A lower bound from an effective Hamiltonian: one B–N σ bond and two N–H σ bonds of the cation CB[NH3+]

The cation CH₇BN⁺ (SMILES CB[NH3+]). Bond lengths in Å: B–N 1.54; N–H8, N–H9 1.03. We keep 6 electrons in 6 delocalized RHF/cc-pVDZ orbitals, named by their main parts, and freeze the other 18. Filled in the mean field: 1 = σ(N–H8) + σ(N–H9) + σ(B–N), 2 = σ(N–H8) − σ(N–H9), 3 = σ(N–H8) + σ(N–H9) − σ(B–N). Empty: 4 = σ*(N–H8) + σ*(N–H9) − σ*(B–N), 5 = σ*(N–H8) − σ*(N–H9), 6 = σ*(N–H8) + σ*(N–H9) + σ*(B–N).
H = Σ h_pq E_pq + ½ Σ (pq|rs) (E_pq E_rs − δ_qr E_ps), where E_pq = a†_p↑ a_q↑ + a†_p↓ a_q↓. It is defined by these rounded integrals, in millihartree, with h_pq = h_qp and (pq|rs) = (qp|rs) = (rs|pq). Any others are small, and are set to zero.
h11 = −4174, h22 = −3655, h33 = −3627, h44 = −2578, h55 = −2712, h66 = −2440, h13 = 4, h14 = −555, h16 = 55, h25 = −474, h34 = −26, h36 = −516, h46 = −147
(11|11) = 686, (11|22) = 599, (11|33) = 588, (11|44) = 535, (11|55) = 552, (11|66) = 502, (22|22) = 603, (22|33) = 531, (22|44) = 490, (22|55) = 559, (22|66) = 458, (33|33) = 618, (33|44) = 471, (33|55) = 501, (33|66) = 532, (44|44) = 464, (44|55) = 479, (44|66) = 426, (55|55) = 559, (55|66) = 438, (66|66) = 513
(12|12) = 132, (13|13) = 112, (14|14) = 103, (15|15) = 47, (16|16) = 35, (23|23) = 36, (24|24) = 49, (25|25) = 128, (26|26) = 25, (34|34) = 36, (35|35) = 35, (36|36) = 116, (45|45) = 102, (46|46) = 75, (56|56) = 34
(11|13) = 10, (11|14) = 145, (11|16) = −14, (11|25) = 89, (11|36) = 109, (11|46) = 36, (22|13) = 30, (22|14) = 89, (22|16) = −26, (22|25) = 81, (22|34) = −10, (22|36) = 102, (22|46) = 54, (33|13) = −44, (33|14) = 105, (33|25) = 108, (33|34) = 20, (33|36) = 105, (33|46) = −7, (44|13) = 20, (44|14) = 82, (44|16) = −11, (44|25) = 34, (44|34) = −5, (44|36) = 63, (44|46) = 40, (55|13) = 28, (55|14) = 68, (55|16) = −35, (55|25) = 56, (55|34) = −24, (55|36) = 95, (55|46) = 63, (66|13) = −45, (66|14) = 74, (66|16) = 12, (66|25) = 87, (66|34) = 32, (66|36) = 54, (66|46) = −31
(12|15) = 5, (12|23) = 31, (12|24) = −22, (12|26) = −38, (12|35) = −47, (12|45) = 96, (12|56) = 29, (13|14) = −5, (13|16) = 15, (13|25) = −45, (13|36) = 20, (13|46) = 75, (14|16) = 4, (14|25) = 81, (14|34) = 14, (14|36) = 74, (15|23) = −22, (15|24) = 41, (15|26) = 9, (15|35) = 9, (15|45) = −21, (15|56) = −28, (16|25) = 5, (16|34) = 31, (16|36) = −14, (16|46) = −6, (23|24) = −19, (23|26) = −5, (23|35) = −4, (23|45) = 34, (23|56) = 28, (24|26) = 20, (24|35) = 23, (24|45) = −41, (24|56) = −31, (25|34) = 26, (25|36) = 67, (25|46) = −33, (26|35) = 26, (26|45) = −39, (26|56) = −10, (34|36) = −5, (34|46) = −16, (35|45) = −45, (35|56) = −11, (36|46) = 38, (45|56) = 43

The aim is a lower bound on the lowest singlet level of one symmetry from a small matrix. The search is for the few configurations that have to be treated exactly. The exact low levels and their states were computed first, by diagonalization. No proof relies on them, but they were used to pose the problem, and help to choose the symmetry, where to start, which bounds to try or keep and when to stop. A ket such as |22ud00⟩ is the normalized, spin-adapted configuration with those occupations n1, n2, …, where u and d are single electrons that raise and lower the running spin by ½ (Condon–Shortley phases, creators in orbital order). Numbers are shown rounded, so 0.00 need not be exactly zero, and bounds are rounded outwards. Any number whose inputs aren't all shown comes from unrounded values, and a list of the lowest or largest may stop within a tie.

Setting up
Every term of H conserves the parity of n2 + n5. E₁ ≤ E₂ ≤ … are the levels of H on the 95 singlet configurations of 6 electrons with n2 + n5 even.
Measure energies from ⟨222000|H|222000⟩ = 2h11 + 2h22 + 2h33 + (11|11) + (22|22) + (33|33) + 4(11|22) + 4(11|33) + 4(22|33) − 2(12|12) − 2(13|13) − 2(23|23) = −2·4174 − 2·3655 − 2·3627 + 686 + 603 + 618 + 4·599 + 4·588 + 4·531 − 2·132 − 2·112 − 2·36 = −14693. The mean field of |222000⟩, F_pq = h_pq + Σ_r n_r [(pq|rr) − ½(pr|rq)], has F11 = −1358, F22 = −960, F33 = −919, F44 = 226, F55 = 302 and F66 = 368, with the rest at most 7 in size.
The lowest diagonal energies:
  |222000⟩ at 0
  ⟨22ud00|H|22ud00⟩ = F44 − F33 − (33|44) + 2(34|34) = 226 + 919 − 471 + 2·36 = 746
  ⟨2u20d0|H|2u20d0⟩ = F55 − F22 − (22|55) + 2(25|25) = 302 + 960 − 559 + 2·128 = 959
  |22u00d⟩ at 987

Round 1
Gershgorin's theorem, with positive weights w, comes from a square (w_g c_f ± w_f c_g)² in the amplitudes of each two coupled configurations. Outside a chosen model space, it puts H above the diagonal matrix G_f = H_ff − R_f/w_f, with R_f = Σ |H_fg| w_g over the others outside. If the model space has m configurations, then by min-max level m + 1 is at least the lowest row G_f.
Take |222000⟩ as the model space. To reach a target t, start at w = 1 and keep raising each weight to the first whole number above R_f/(H_ff − t).
Take the target t = 0.2 H_ff + 50, the best for the fold below of ten that were tried, each raised by bisection as far as limited weights allow. 27 rows fall short, the worst needing 1252/547 = 2.3 for |22ud00⟩, 1464/717 = 2.0 for |2u20d0⟩ and 1593/740 = 2.2 for |22u00d⟩. The weights settle at 40 for |22ud00⟩; 38 for |22u00d⟩; 37 for |2u20d0⟩; 30 for |u22d00⟩; 24 for |2udud0⟩; 23 for |2ud0ud⟩; 22 for |2uu0dd⟩; 3 to 21 for 87 more. For example:
  |22ud00⟩: 746 − (78.5·24 to |2udud0⟩ + 128·14 to |20ud20⟩ + 17667 to 38 others)/40 = 212
Solving numerically puts the best energy e for the fold below near −170. For comparison, first take e = 0.
Let i and j run over a model space, and on the span of the other configurations let H be at least a diagonal matrix with entries b_f > e. Completing the square in their amplitudes folds them into the effective Hamiltonian M_ij = H_ij − Σ_f H_if H_fj/(b_f − e) (Löwdin's partitioning). As H − e has no more negative eigenvalues than M − e, and M falls as e rises, level k is at least the lesser of e and M's k-th eigenvalue.
Fold into |222000⟩, with b_f = 0.2 H_ff + 50 and e = 0. The largest terms:
  |220002⟩: coupling 116; H_ff = 1809, b_f − e = 412
  |202020⟩: coupling 128; H_ff = 1706, b_f − e = 391
  |u2du0d⟩: coupling −105; H_ff = 2177, b_f − e = 485
  |ud2ud0⟩: coupling −122; H_ff = 2185.5, b_f − e = 487
Then:
  M11 = 0 − 128²/391 − 116²/412 − 122²/487 − … = −236.74
So E₁ ≥ −236.8. As e falls from 0, M rises at the rate Σ H_1f²/(b_f − e)² = 0.547 at first, so the two meet below −237/1.547 = −153, rounded up.
Fold into |222000⟩, with b_f = 0.2 H_ff + 50 and e = −170. The largest terms:
  |220002⟩: coupling 116; H_ff = 1809, b_f − e = 582
  |202020⟩: coupling 128; H_ff = 1706, b_f − e = 561
  |u2du0d⟩: coupling −105; H_ff = 2177, b_f − e = 655
  |ud2ud0⟩: coupling −122; H_ff = 2185.5, b_f − e = 657
Then:
  M11 = 0 − 128²/561 − 116²/582 − 122²/657 − … = −170.2
So E₁ ≥ −170.2.
A configuration with the coupling v to M's eigenvector costs the bound v²/(b_f − e), against a second-order estimate of v²/(H_ff − e). Moving it into the model space should save about the difference, but moving in a low configuration may instead raise every b_f.
Candidates:
  |22ud00⟩: H_ff = 746, v = −2.8, cost 0.022, estimate 0.009
  |220002⟩: H_ff = 1809, v = 116, cost 23, estimate 6.8
  |2u20d0⟩: H_ff = 959, v = 0, cost 0, estimate 0
  |202020⟩: H_ff = 1706, v = 128, cost 29, estimate 8.7
  |ud2ud0⟩: H_ff = 2185.5, v = −122, cost 23, estimate 6.3
Moving in each pair, with a new scan of the targets for each:
  |22ud00⟩ and |220002⟩, with t = 0.2 H_ff + 110: E₁ ≥ −144
  |22ud00⟩ and |2u20d0⟩, with t = 340: E₁ ≥ −150
  |22ud00⟩ and |202020⟩, with t = 0.2 H_ff + 110: E₁ ≥ −141
  |22ud00⟩ and |ud2ud0⟩, with t = 0.2 H_ff + 120: E₁ ≥ −150
  |220002⟩ and |2u20d0⟩, with t = 0.2 H_ff + 130: E₁ ≥ −141
  |220002⟩ and |202020⟩, with t = 0.3 H_ff − 100: E₁ ≥ −127
  |220002⟩ and |ud2ud0⟩, with t = 0.2 H_ff + 110: E₁ ≥ −137
  |2u20d0⟩ and |202020⟩, with t = 0.2 H_ff + 120: E₁ ≥ −139
  |2u20d0⟩ and |ud2ud0⟩, with t = 0.2 H_ff + 130: E₁ ≥ −148
  |202020⟩ and |ud2ud0⟩, with t = 0.2 H_ff + 100: E₁ ≥ −131

Round 2
Take |222000⟩, |220002⟩ and |202020⟩ as the model space.
Take the target t = 0.3 H_ff − 100. 33 rows fall short, the worst needing 1198/622 = 1.9 for |22ud00⟩, 1428/771 = 1.9 for |2u20d0⟩ and 1523/791 = 1.9 for |22u00d⟩. The weights settle at 36 for |22u00d⟩; 35 for |2u20d0⟩; 34 for |22ud00⟩; 31 for |u22d00⟩; 24 for |2udud0⟩ and |2ud0ud⟩; 4 to 22 for 86 more. For example:
  |22u00d⟩: 987 − (106·35 to |2u20d0⟩ + 128·18 to |20u02d⟩ + 22392 to 38 others)/36 = 198
Fold into |222000⟩, |220002⟩ and |202020⟩, with b_f = 0.3 H_ff − 100 and e = −127. The largest terms:
  |2uu0dd⟩: couplings −71, −116, −116; H_ff = 1854, b_f − e = 583
  |200022⟩: couplings 0, 128, 116; H_ff = 3535, b_f − e = 1087.5
  |u2ud0d⟩: couplings −74, −128, 0; H_ff = 2093, b_f − e = 655
  |uu2dd0⟩: couplings −69, 0, −140; H_ff = 2044.5, b_f − e = 640
  |ud2ud0⟩: couplings −122, 0, 111; H_ff = 2185.5, b_f − e = 683
Then:
  M11 = 0 − 122²/683 − 105²/680 − 93²/534 − … = −116.4
  M22 = 1809 − 128²/655 − 116²/583 − 71²/323 − … = 1620.3
  M33 = 1706 − 140²/640 − 116²/583 − 132²/762 − … = 1517.6
  M23 = 0 − 116·116/583 − 128·116/1087.5 − 34·36/532.5 + … = −41.2
  M13 = 128 + 122·111/683 − 69·140/640 − 71·116/583 + … = 95.5
M's lower triangle:
  |222000⟩: −116.4
  |220002⟩: 85.8, 1620.3
  |202020⟩: 95.5, −41.2, 1517.6
Its eigenvalues are −126.4, 1511.6 and 1636.3. So E₁ ≥ −127.
The eigenvector for E₁ is (1.00, −0.05, −0.06). Candidates:
  |22ud00⟩: H_ff = 746, v = −5.5, cost 0.12, estimate 0.035
  |2u20d0⟩: H_ff = 959, v = 2.1, cost 0.014, estimate 0.004
  |2ud0ud⟩: H_ff = 1690, v = −91.5, cost 16, estimate 4.6
  |u2du0d⟩: H_ff = 2177, v = −108.5, cost 17, estimate 5.1
  |ud2ud0⟩: H_ff = 2185.5, v = −128, cost 24, estimate 7.1
Moving in each pair, with a new scan of the targets for each:
  |22ud00⟩ and |2u20d0⟩, with t = 0.2 H_ff + 200: E₁ ≥ −114
  |22ud00⟩ and |2ud0ud⟩, with t = 0.3 H_ff − 40: E₁ ≥ −109
  |22ud00⟩ and |u2du0d⟩, with t = 0.3 H_ff − 30: E₁ ≥ −108
  |22ud00⟩ and |ud2ud0⟩, with t = 0.2 H_ff + 170: E₁ ≥ −107
  |2u20d0⟩ and |2ud0ud⟩, with t = 0.3 H_ff − 20: E₁ ≥ −107
  |2u20d0⟩ and |u2du0d⟩, with t = 0.3 H_ff − 10: E₁ ≥ −106
  |2u20d0⟩ and |ud2ud0⟩, with t = 0.2 H_ff + 180: E₁ ≥ −106
  |2ud0ud⟩ and |u2du0d⟩, with t = 0.3 H_ff − 40: E₁ ≥ −98
  |2ud0ud⟩ and |ud2ud0⟩, with t = 0.3 H_ff − 40: E₁ ≥ −97
  |u2du0d⟩ and |ud2ud0⟩, with t = 0.3 H_ff − 30: E₁ ≥ −98

Round 3
Take |222000⟩, |220002⟩, |202020⟩, |2ud0ud⟩ and |ud2ud0⟩ as the model space.
Take the target t = 0.3 H_ff − 40. 29 rows fall short, the worst needing 1100/562 = 2.0 for |22ud00⟩, 1406/711 = 2.0 for |2u20d0⟩ and 1504/731 = 2.1 for |22u00d⟩. The weights settle at 35 for |22u00d⟩; 34 for |2u20d0⟩; 30 for |22ud00⟩; 28 for |u22d00⟩; 21 for |2udud0⟩; 20 for |220u0d⟩; 4 to 19 for 84 more. For example:
  |22u00d⟩: 987 − (106·34 to |2u20d0⟩ + 128·16 to |20u02d⟩ + 19501 to 37 others)/35 = 268
Fold into |222000⟩, |220002⟩, |202020⟩, |2ud0ud⟩ and |ud2ud0⟩, with b_f = 0.3 H_ff − 40 and e = −97. The largest terms:
  |2uu0dd⟩: couplings −71, −116, −116, 159, 64; H_ff = 1854, b_f − e = 613
  |202200⟩: couplings 49, 0, 102, 0, 151; H_ff = 1577, b_f − e = 530
  |200022⟩: couplings 0, 128, 116, −93, 0; H_ff = 3535, b_f − e = 1117.5
  |u2ud0d⟩: couplings −74, −128, 0, 70, 58; H_ff = 2093, b_f − e = 685
  |uu2dd0⟩: couplings −69, 0, −140, 64, 117; H_ff = 2044.5, b_f − e = 670
  |022020⟩: couplings 47, 0, 132, 0, 151; H_ff = 2451, b_f − e = 792
Then:
  M11 = 0 − 105²/710 − 103²/772 − 71²/613 − … = −74.9
  M22 = 1809 − 128²/685 − 116²/613 − 128²/1117.5 − … = 1629.3
  M33 = 1706 − 140²/670 − 132²/792 − 116²/613 − … = 1543.1
  M44 = 1690 − 159²/613 − 65²/445 − 51²/281 − … = 1534.5
  M25 = 0 + 116·64/613 + 122·116/1248 + 128·58/685 + … = 49.8
M's lower triangle:
  |222000⟩: −74.86
  |220002⟩: 89.0, 1629.3
  |202020⟩: 80.0, −39.3, 1543.1
  |2ud0ud⟩: −63.1, 33.2, 28.8, 1534.5
  |ud2ud0⟩: −135.0, 49.8, 101.2, −72.7, 1978.8
Its eigenvalues are −96.5, 1472.6, 1566.5, 1650.0 and 2018.2. So E₁ ≥ −97.

A trial state for E₁
Let ψ be the normalized lowest state in a trial space of selected configurations, with the mean μ (an upper bound), the residual r = (H − μ)ψ and the variance σ² = |r|². Select |222000⟩, |220002⟩, |202020⟩, |2ud0ud⟩ and |ud2ud0⟩. Then μ = −29.5 and σ² = 45600. Here ψ = 0.99|222000⟩ − 0.08|202020⟩ − 0.06|220002⟩ + 0.06|ud2ud0⟩ + 0.05|2ud0ud⟩.
The largest |r| are 112 on |u2du0d⟩, 109 on |022200⟩ and 59 on |u2ud0d⟩. Totals above each cut:
  above 100: two configurations, gain 11, share 53%
  above 50: three configurations, gain 12, share 61%
  above 30: 10 configurations, gain 19, share 89%
  above 20: 16 configurations, gain 20, share 96%
Here the gains are second-order estimates, and the shares are parts of |r|². Add all above 30, and then any whose new residuals are above it, which takes the trial space from five to 16 configurations. Then μ = −47.8 and σ² = 7100.

Result
So E₁ lies in [−97, −47.8], a window of 49.2. Diagonalization gives E₁ = −50.6 and E₂ = 696 (computed).

A second case: 6 electrons in a triplet, with the same Hamiltonian

The aim is a lower bound on the lowest triplet level of one symmetry from a small matrix. The search is for the few configurations that have to be treated exactly. Again the exact levels and states were used to pose the problem, and help to choose the symmetry, where to start, which bounds to try or keep and when to stop.

Setting up
Every term of H conserves the parity of n2 + n5. E₁ ≤ E₂ ≤ … are the levels of H on the 93 triplet configurations of 6 electrons with n2 + n5 even.
Measure energies from ⟨22uu00|H|22uu00⟩ = −14019. The mean field of |22uu00⟩ has F11 = −1406.5, F22 = −1007.5, F33 = −775, F44 = 5, F55 = 246.5, F66 = 282.5, F13 = 34, F14 = −64, F25 = −55.5, F34 = −14.5, F36 = 19.5 and F46 = 24.5, with the rest at most 6 in size.
The lowest diagonal energies:
  |22uu00⟩ at 0, |2u20u0⟩ at 29, |22u00u⟩ at 81, |u22u00⟩ at 375, |u2200u⟩ at 550, |2uduu0⟩ at 780

Round 1
Take |22uu00⟩ as the model space.
Take the target t = 0.2 H_ff − 350, the best for the fold below of ten that were tried, each raised by bisection as far as limited weights allow. 24 rows fall short, the worst needing 1298/373 = 3.5 for |2u20u0⟩, 1282/415 = 3.1 for |22u00u⟩ and 1469/650 = 2.3 for |u22u00⟩. The weights settle at 36 for |2u20u0⟩; 32 for |22u00u⟩; 26 for |u22u00⟩; 14 for |u2200u⟩; 13 for |2uduu0⟩ and |2uuud0⟩; 2 to 11 for 86 more. For example:
  |2u20u0⟩: 29 − (96·26 to |u22u00⟩ + 116·9 to |2u00u2⟩ + 9748 to 41 others)/36 = −340
Fold into |22uu00⟩, with b_f = 0.2 H_ff − 350 and e = −355. This e is a round value near the best one, which was found numerically. The largest terms:
  |2u20u0⟩: coupling −34; H_ff = 29, b_f − e = 11
  |2uuud0⟩: coupling −90; H_ff = 937, b_f − e = 192
  |20uu20⟩: coupling 128; H_ff = 1690, b_f − e = 343
  |u2200u⟩: coupling −75; H_ff = 550, b_f − e = 115
Then:
  M11 = 0 − 34²/11 − 75²/115 − 128²/343 − … = −361.32
So E₁ ≥ −361.4.
Candidates:
  |22u00u⟩: H_ff = 81, v = 7, cost 2.3, estimate 0.11
  |2u20u0⟩: H_ff = 29, v = −34, cost 107, estimate 3.0
  |u2200u⟩: H_ff = 550, v = −75, cost 49, estimate 6.2
Moving in each one, with a new scan of the targets for each:
  |22u00u⟩, with t = 0.2 H_ff − 290: E₁ ≥ −306
  |2u20u0⟩, with t = 0.2 H_ff − 270: E₁ ≥ −295
  |u2200u⟩, with t = 0.2 H_ff − 330: E₁ ≥ −338

Round 2
Take |22uu00⟩ and |2u20u0⟩ as the model space.
Take the target t = 0.2 H_ff − 270. 25 rows fall short, the worst needing 1254/335 = 3.7 for |22u00u⟩, 1373/570 = 2.4 for |u22u00⟩ and 1167/710 = 1.6 for |u2200u⟩. The weights settle at 39 for |22u00u⟩; 24 for |u22u00⟩; 15 for |u2200u⟩; 13 for |2uduu0⟩, |220u0u⟩ and |2uuud0⟩; 2 to 12 for 85 more. For example:
  |22u00u⟩: 81 − (75·24 to |u22u00⟩ + 128·11 to |20u02u⟩ + 9682 to 36 others)/39 = −250
Fold into |22uu00⟩ and |2u20u0⟩, with b_f = 0.2 H_ff − 270 and e = −295. The largest terms:
  |2uuud0⟩: couplings −90, 52; H_ff = 937, b_f − e = 212
  |2u00u2⟩: couplings 0, 116; H_ff = 1848, b_f − e = 395
  |20uu20⟩: couplings 128, 23; H_ff = 1690, b_f − e = 363
  |u22u00⟩: couplings −19, −96; H_ff = 375, b_f − e = 100
  |u2200u⟩: couplings −75, −29; H_ff = 550, b_f − e = 135
Then:
  M11 = 0 − 128²/363 − 75²/135 − 90²/212 − … = −231.7
  M22 = 29 − 96²/100 − 116²/395 − 103²/494 − … = −248.0
  M12 = −34 + 90·52/212 − 19·96/100 − 75·29/135 + … = −52.1
M's lower triangle:
  |22uu00⟩: −231.75
  |2u20u0⟩: −52.08, −248.0
Its eigenvalues are −292.6 and −187.2. So E₁ ≥ −295.
The eigenvector for E₁ is (0.65, 0.76). Candidates:
  |22u00u⟩: H_ff = 81, v = −16.7, cost 6.8, estimate 0.74
  |20uu20⟩: H_ff = 1690, v = 101, cost 28, estimate 5.1
  |u22u00⟩: H_ff = 375, v = −85, cost 73, estimate 11
  |u2200u⟩: H_ff = 550, v = −70.8, cost 37, estimate 5.9
Moving in each pair, with a new scan of the targets for each:
  |22u00u⟩ and |20uu20⟩, with t = 0.2 H_ff − 130: E₁ ≥ −222
  |22u00u⟩ and |u22u00⟩, with t = 50: E₁ ≥ −194
  |22u00u⟩ and |u2200u⟩, with t = 0.2 H_ff − 120: E₁ ≥ −224
  |20uu20⟩ and |u22u00⟩, with t = 0.2 H_ff − 220: E₁ ≥ −246
  |20uu20⟩ and |u2200u⟩, with t = 0.2 H_ff − 240: E₁ ≥ −261
  |u22u00⟩ and |u2200u⟩, with t = 0.2 H_ff − 200: E₁ ≥ −225

Round 3
Take |22uu00⟩, |2u20u0⟩, |22u00u⟩ and |u22u00⟩ as the model space.
Take the target t = 50. 21 rows fall short, the worst needing 1085/500 = 2.2 for |u2200u⟩, 1269/730 = 1.7 for |2uduu0⟩ and 1468/898 = 1.6 for |2ud0uu⟩. The weights settle at 7 for |u2200u⟩ and |2uduu0⟩; 6 for |2uudu0⟩, |220u0u⟩, |2uuud0⟩, |2ud0uu⟩ and |u2u200⟩; 2 to 5 for 79 more; 1 elsewhere. For example:
  |2uduu0⟩: 780 − (76·6 to |2uuud0⟩ + 57·6 to |u2u200⟩ + 3758 to 53 others)/7 = 129
Fold into |22uu00⟩, |2u20u0⟩, |22u00u⟩ and |u22u00⟩, with b_f = G_f and e = −194. The largest terms:
  |2uuud0⟩: couplings −90, 52, −38, −2.3; H_ff = 937, b_f − e = 286
  |2u00u2⟩: couplings 0, 116, 26, 0; H_ff = 1848, b_f − e = 414
  |20u02u⟩: couplings 0, 26, 128, 0; H_ff = 1797, b_f − e = 317
  |u2200u⟩: couplings −75, −29, 46, −36; H_ff = 550, b_f − e = 250
  |02u20u⟩: couplings −4, 0, 103, 31; H_ff = 2431, b_f − e = 321
  |0u22u0⟩: couplings 0, 103, 0, 41; H_ff = 2347, b_f − e = 387
Then:
  M11 = 0 − 128²/567 − 90²/286 − 75²/250 − … = −158.6
  M22 = 29 − 116²/414 − 103²/387 − 52²/286 − … = −115.0
  M33 = 81 − 128²/317 − 103²/321 − 106²/581 − … = −97.6
  M44 = 375 − 128²/767 − 116²/898 − 65²/323 − … = 227.0
  M34 = −75 − 103·31/321 + 46·36/250 + 28·45/260 + … = −64.3
M's lower triangle:
  |22uu00⟩: −158.6
  |2u20u0⟩: −33.58, −114.96
  |22u00u⟩: 16.7, −31.2, −97.6
  |u22u00⟩: −21.8, −94.9, −64.3, 227.0
Its eigenvalues are −192.7, −150.1, −61.9 and 260.6. So E₁ ≥ −194.

A trial state for E₁
Select |22uu00⟩, |2u20u0⟩, |22u00u⟩ and |u22u00⟩. Then μ = −43.47 and σ² = 65900. Here ψ = 0.71|2u20u0⟩ + 0.61|22uu00⟩ + 0.27|22u00u⟩ + 0.24|u22u00⟩.

Result
So E₁ lies in [−194, −43.4], a window of 150.6. Diagonalization gives E₁ = −83.4 and E₂ = −25 (computed).